Partition function of an Ising ferromagnet on a small-world ring

Spins σ = ±1 on sites a to m have H = −ΣJσσ′ over 22 bonds.
J = 1: ab, ak, bd, cf, fg, fj, fk, jk, kl
J = 2: am, bc, cd, dl, eh, em, gh, gj, hi, ij
J = 3: de, ef, lm
Bound ln Z at kT = 5.

Bounds are rounded outwards (lower ones down, upper ones up), and the gaps between them come from the printed numbers.

As a trial state, keep only the tree am, bc, cd, de, ef, eh, em, gh, gj, ij, kl, lm. Correlations multiply along it, with t₁ = tanh(1/5) = 0.1974, t₂ = tanh(2/5) = 0.3799 and t₃ = tanh(3/5) = 0.5370, so the other bonds' J⟨σσ⟩ are: ab via medc, t₂⁴t₃; ak via ml, t₁t₂t₃; bd via c, t₂²; cf via de, t₂t₃²; dl via em, 2t₂t₃²; fg via eh, t₂²t₃; fj via ehg, t₂³t₃; fk via eml, t₁t₂t₃²; hi via gj, 2t₂³; jk via gheml, t₁t₂⁴t₃. Gibbs–Bogoliubov adds (t₂² + t₁t₂t₃ + 2t₂³ + t₂²t₃ + 3t₂t₃² + t₁t₂t₃² + t₂³t₃ + t₂⁴t₃ + t₁t₂⁴t₃)/T to 13 ln 2 + 8 ln cosh(2/5) + 3 ln cosh(3/5) + ln cosh(1/5), so ln Z ≥ 10.317. Retuning the tree's correlations gives 10.388, with em moving most, to 0.56.

If a random tree contains each bond with probability ρ, then H is the mean of tree models with couplings J/ρ, and convexity bounds ln Z from above. With the two trees
ak, am, bc, cf, dl, ef, eh, em, fj, gj, hi, lm
ab, bd, cd, de, ef, fg, fk, gh, ij, jk, kl, lm
equally likely, ln Z ≤ 13 ln 2 + (9/2) ln cosh(2/5) + 5 ln cosh(4/5) + (1/2) ln cosh(6/5) + 2 ln cosh(3/5) ≤ 11.453. Weighting all spanning trees by Π|J| makes ρ = |J| times the effective resistance: it runs from about 0.35 on fj to about 0.70 on lm. The unrounded values give 11.364.

Any n sites can hold Σρ ≤ n − 1, and within that limit the best ρ evens out |J|/ρ. Taking the densest part each time, and then contracting it, gives the bonds among d, e, l, m, with Σ|J| = 10 for three tree bonds; then the rest, with Σ|J| = 28 for nine tree bonds. So ln Z ≤ 13 ln 2 + 3 ln cosh(2/3) + 9 ln cosh(28/45) ≤ 11.274, whatever the signs.

Splitting Z by the relative signs of some spins merges them into one, which feels the sum of their fields. Each line bounds one branch's ln Z with its own best ρ, after any constant ΣJσσ′/T among the merged spins.
g = i: field f + 4h + 4j; 12 ln 2 + 2 ln cosh(4/5) + 2 ln cosh(7/10) + 3 ln cosh(2/3) + 4 ln cosh(13/20) ≤ 10.768
g = −i: field f; 12 ln 2 + 3 ln cosh(2/3) + 5 ln cosh(3/5) + 2 ln cosh(2/5) + ln cosh(1/5) ≤ 9.967
g = i = e: field 3d + 4f + 6h + 4j + 2m; 11 ln 2 + ln cosh(6/5) + 2 ln cosh(9/10) + 3 ln cosh(2/3) + 4 ln cosh(13/20) ≤ 10.352
g = i = −e: field −3d − 2f + 2h + 4j − 2m; 11 ln 2 + ln cosh(4/5) + 3 ln cosh(2/3) + 5 ln cosh(16/25) + ln cosh(2/5) ≤ 9.577
g = −i = e: field 3d + 4f + 2h + 2m; 11 ln 2 + ln cosh(4/5) + 3 ln cosh(2/3) + 4 ln cosh(3/5) + 2 ln cosh(2/5) ≤ 9.375
g = −i = −e: field −3d − 2f − 2h − 2m; 11 ln 2 + 3 ln cosh(2/3) + 5 ln cosh(14/25) + 2 ln cosh(2/5) ≤ 9.150
The table sums Z over these branches and those of further splits, giving each its own retuned tree for the lower bound. The spins are picked greedily for the upper bound, in an untimed search. Gaps are relative to ln Z − 13 ln 2, which by enumeration is 1.687.
spins merged | ln Z ≥ | ln Z ≤ | gap | time
gi | 10.481 | 11.139 | 39% | 0.1 s
gie | 10.520 | 11.112 | 35% | 0.2 s
giel | 10.608 | 10.998 | 23% | 0.4 s
gielj | 10.628 | 10.884 | 15% | 0.7 s
gieljc | 10.655 | 10.850 | 12% | 1 s
gieljca | 10.683 | 10.759 | 4.5% | 2 s
gieljcab | 10.690 | 10.729 | 2.3% | 2 s

Of three rings of 3 bonds, none is frustrated; of six rings of 4 bonds, none is frustrated. Enumeration gives the levels −38 (×2), −30 (×8), −28 (×8), −26 (×14), … and ln Z = 10.698. Bethe's choice ρ = 1 gives 10.480, which the bounds already show to be too low. At other temperatures, without branching, ln Z is bounded as follows.
T | tree ≥ | exact | reweighted ≤
20 | 9.08 | 9.11 | 9.17
10 | 9.32 | 9.40 | 9.61
5/2 | 16.13 | 16.25 | 16.82
5/4 | 31.10 | 31.10 | 31.17